Is there a gap in a four-state chain with the moves 01 ↔ 02, 11 ↔ 30, 13 ↔ 31 ↔ 32 and 21 ↔ 22?

Each site of an infinite chain has the states |0⟩, |1⟩, |2⟩, |3⟩, and H = Σhᵢ, where hᵢ acts on 2 consecutive sites as P₁ + P₂ + P₃ + P₄ + P₅, with orthogonal projectors on
P₁: 3|01⟩ − |02⟩
P₂: 3|11⟩ − |30⟩
P₃: |13⟩ − 3|31⟩ + |32⟩
P₄: |21⟩ + 2|22⟩
P₅: the span of |03⟩, |33⟩
Bound Δ, the infimum of the positive spectrum over all finite defects and domain walls between zero-energy states.

All bounds are rounded outwards (lower ones down, upper ones up). The percentage width comes from the printed bounds, as does the percentage after “at least”, which is rounded down.

The moves conserve the count N(1) + N(2) + 2N(3). Up to period 3, the repeating pattern on which no term acts is 0.

Upper bounds. H maps a finite defect in such patterns only to other shapes and positions of it, and any positive level among these is at least Δ. A search of hundreds of defects for low levels gave these examples:
- …000 1 000… and …000 2 000… form a closed class, which stays in place. On it 10H = [[9,−3], [−3,1]]. Here there is 1 zero mode, and the next level is 1.
- …000 3 000…, …000 11 000…, …000 21 000…, …000 22 000… and …000 12 000… form a closed class, which stays in place. On it 10H = [[11,−3,0,0,0], [−3,18,−3,0,0], [0,−3,3,4,0], [0,0,4,9,−3], [0,0,0,−3,9]]. Here the lowest level is at most 0.03588, a root of 2500x⁴ − 10000x³ + 12475x² − 4950x + 162.
- …000 33 000… belongs to a closed class of 42 shapes, which stays in place. Here the lowest level is at most 0.004775.

On 3 sites, h₁+h₂ splits the strings on which it acts into connected classes. Those with the lowest nonzero levels are:
011 012 021 022 030: [[18,0,−3,0,−3], [0,9,0,−3,0], [−3,0,3,4,0], [0,−3,4,9,0], [−3,0,0,0,11]]/10, characteristic polynomial (x − 1)(2500x⁴ − 10000x³ + 12475x² − 4950x + 162), eigenvalues 0.0359, 0.716, 1, 1.28, …
013 023 031 032: [[109,−33,−30,10], [−33,11,0,0], [−30,0,200,−30], [10,0,−30,120]]/110, characteristic polynomial (x − 1)²(110x² − 220x + 1), eigenvalues 0.00456, 1 (×2), 2.00
111 112 130 301 302 310 320: [[198,0,−33,−33,0,0,0], [0,99,0,0,−33,0,0], [−33,0,21,0,0,−30,10], [−33,0,0,110,−33,0,0], [0,−33,0,−33,22,0,0], [0,0,−30,0,0,90,−30], [0,0,10,0,0,−30,10]]/110, eigenvalues 0 (×2), 0.0465, 0.900, 1, 1.10, …
the 9 strings connected to 113: eigenvalues 0, 0.0376, 0.570, 0.726, 0.924, …
133 313 323 331 332: [[12,−3,1,0,0], [−3,10,−3,−3,1], [1,−3,1,0,0], [0,−3,0,20,−3], [0,1,0,−3,12]]/11, characteristic polynomial (x − 1)(121x⁴ − 484x³ + 596x² − 224x + 1), eigenvalues 0.00452, 0.711, 1, 1.29, …

Lower bounds. Let εₘ be the least nonzero level of m consecutive terms with open ends. Terms more than 1 apart commute, so their products are ≥ 0, and ‖h‖ ≤ 1. Squaring the block and adding its translates, as Knabe did, then gives Δ ≥ (mεₘ − 1)/(m − 1), which no length below makes positive. More flexibly, a semidefinite program makes Σᵢⱼhᵢhⱼ/(m − |i − j|) − γΣhᵢ/m + Y⊗1 − 1⊗Y ≥ 0 on the block, where Y acts on the excited states of m − 1 terms, within each class of strings that they connect. Over all translates Y cancels and only distant products are missing, so H² ≥ γH and Δ ≥ γ.
m | largest matrix | εₘ ≥ | in the class of | unknowns in Y | γ | seconds
2 | 9 | 0.00451 | 133 | 6 | fails (≈ −0.90) | 0.02
3 | 30 | 0.00246 | 2111 | 117 | fails (≈ −0.15) | 0.1
4 | 103 | 0.00246 | 12111 | 1545 | 0.00477490 | 2

What mattered at m = 4. Each version of that inequality is limited by a worst block state (uncertified), whose products at distance 0, 1, … add up to about the best γ, in units of its energy. With Y = 0 it has ≈0, ≈0, 50, 50% of its energy on successive terms (averaged over degenerate states), whereas Y forces equal shares.
version | % of its energy in the leading parts of h | products by distance | γ
Y = 0 | P₃: 50, P₅: 46, P₁: 4 | 1.000, −1.327, ≈0, ≈0 | none
no products beyond distance 1 | P₂: 43, P₄: 19, P₃: 14, P₅: 12, the rest: 12 | 1.000, −1.234 | none
full | P₃: 53, P₅: 40, P₁: 4, P₂: 2, the rest: 1 | 1.0000, −1.0498, 0.0545, ≈0 | 0.00477490

So 0.00477490 ≤ Δ ≤ 0.004775, a width of 0.0021% of the upper bound. The level ε₄ ≤ 0.00247, with 11, 40, 39, 10% of its energy on successive terms (averaged over its degenerate states), lies at least 48% below Δ: the ends put it inside the bulk gap.